The vorticity at which a superconducting disc nucleates in a non-uniform field

The linearized Ginzburg–Landau operator H = (−i∇ − A)² − 6r² acts on the continuum disc r < 1, with ∂ψ/∂r = 0 at r = 1. The field is B = 6 + 4r², plus a line of 0.5 flux quanta at the centre, where ψ vanishes, so A_φ = 0.5/r + 3r + r³. Which angular factor e^(imφ) has the lowest level E, and what is E?

Bounds, including those on the potential, are rounded outwards (lower ones down, upper ones up). Gaps come from the printed numbers.

The enclosed flux is Φ = 0.5 + 3r² + r⁴ quanta, and sector m has the potential (m − Φ)²/r² − 6r². Since 0.5 ≤ Φ ≤ 4.5, any m < 0 or m > 5 has a higher potential everywhere than the nearer of those two, and can't be lowest. Put x = r² and write the radial function as r^|m − 0.5| f(x). For f > 0 obeying the boundary conditions, a sector's lowest level lies within the range of Hf/f (Barta). When its numerator and denominator are expanded in x^j(1 − x)^(n − j), with n the larger degree, Hf/f is a weighted mean of the ratios of their coefficients. Numerical solutions suggest separating the sectors at 0.26.

The potential alone exceeds 5.2 for m = 0.

m = 2: Hf = −4x f″ − 10f′ − (9 − 6x² − x³)f, with f′(1) = −(3/4)f(1).
  f = 60 − 55x + 19x² + x³ − x⁴, f′ = −55 + 38x + 3x² − 4x³,
  Hf/f = (10 − 37x + 135x² − 191x³ + 68x⁴ + 25x⁵ − 5x⁶ − x⁷)/(60 − 55x + 19x² + x³ − x⁴).
The ratios are 10/60 ≈ 0.17, 33/365 ≈ 0.09, 123/949 ≈ 0.13, 279/1371 ≈ 0.20, 264/1193 ≈ 0.22, 88/628 ≈ 0.14, 8/186 ≈ 0.04, 4/24 ≈ 0.17, all below 0.26.

m = 1: Hf = −4x f″ − 6f′ − (3 − 2x − 6x² − x³)f, with f′(1) = −(1/4)f(1).
  f = 7 − 5x + 2x², f′ = −5 + 4x,
  Hf/f = (9 − 11x + 26x² − 19x³ + 7x⁴ + 2x⁵)/(7 − 5x + 2x²).
The ratios are 9/7 ≈ 1.29, 34/30 ≈ 1.13, 72/52 ≈ 1.38, 83/46 ≈ 1.80, 48/21 ≈ 2.29, 14/4 ≈ 3.50, all above 0.26.

m = 3: Hf = −4x f″ − 14f′ − (15 + 2x − 6x² − x³)f, with f′(1) = −(5/4)f(1).
  f = 68 − 75x + 29x² + x³ − 4x⁴ + x⁵, f′ = −75 + 58x + 3x² − 16x³ + 5x⁴,
  Hf/f = (30 − 55x + 57x² − 39x³ + 7x⁴ + 28x⁵ − 25x⁶ + 2x⁷ + x⁸)/(68 − 75x + 29x² + x³ − 4x⁴ + x⁵).
The ratios are 30/68 ≈ 0.44, 185/469 ≈ 0.39, 512/1408 ≈ 0.36, 828/2408 ≈ 0.34, 842/2571 ≈ 0.33, 561/1758 ≈ 0.32, 251/753 ≈ 0.33, 66/185 ≈ 0.36, 6/20 ≈ 0.30, all above 0.26.

m = 4: Hf = −4x f″ − 18f′ − (21 + 4x − 6x² − x³)f, with f′(1) = −(7/4)f(1).
  f = 17 − 21x + 10x² − 2x³, f′ = −21 + 20x − 6x²,
  Hf/f = (21 − 67x + 132x² − 107x³ + 47x⁴ − 2x⁵ − 2x⁶)/(17 − 21x + 10x² − 2x³).
The ratios are 21/17 ≈ 1.24, 59/81 ≈ 0.73, 112/160 ≈ 0.70, 171/168 ≈ 1.02, 163/99 ≈ 1.65, 90/31 ≈ 2.90, 22/4 ≈ 5.50, all above 0.26.

m = 5: Hf = −4x f″ − 22f′ − (27 + 6x − 6x² − x³)f, with f′(1) = −(9/4)f(1).
  f = 23 − 29x + 10x², f′ = −29 + 20x,
  Hf/f = (17 + 125x + 42x² − 211x³ + 31x⁴ + 10x⁵)/(23 − 29x + 10x²).
The ratios are 17/23 ≈ 0.74, 210/86 ≈ 2.44, 712/124 ≈ 5.74, 835/86 ≈ 9.71, 320/29 ≈ 11.03, 14/4 ≈ 3.50, all above 0.26.

So the ground state has m = 2. Polynomials fitted to flatten Hf/f about the numerical energies, checked exactly, for it and for m = 3, which lies about 0.190 higher:
degree | E ≥ | E ≤ | m = 3 level ≥ | ≤ | E's gap/splitting | seconds
3 | 0.06 | 0.24 | 0.22 | 0.47 | 0.95 | 0.008
4 | 0.123 | 0.168 | 0.306 | 0.367 | 0.24 | 0.01
6 | 0.14542 | 0.14560 | 0.33584 | 0.33612 | 9.5e-4 | 0.02
8 | 0.14551340 | 0.14551410 | 0.33598371 | 0.33598444 | 3.7e-6 | 0.02

The candidate sectors' lowest levels are about 8.860 (m = 0), 1.866 (m = 1), 0.146 (m = 2), 0.336 (m = 3), 2.601 (m = 4) and 6.988 (m = 5). The commutator bound H ≥ B − 6r² would claim 4, which is false here: it omits a boundary term.

The lowest sector as B is scaled, with the flux line fixed:
factor | m | lower | upper
0.3 | 1 | −2.4876 | −2.4875
0.55 | 1 | −1.6684 | −1.6683
0.85 | 2 | −0.6326 | −0.6325
1 | 2 | 0.1455 | 0.1456
1.1 | 3 | 0.5000 | 0.5001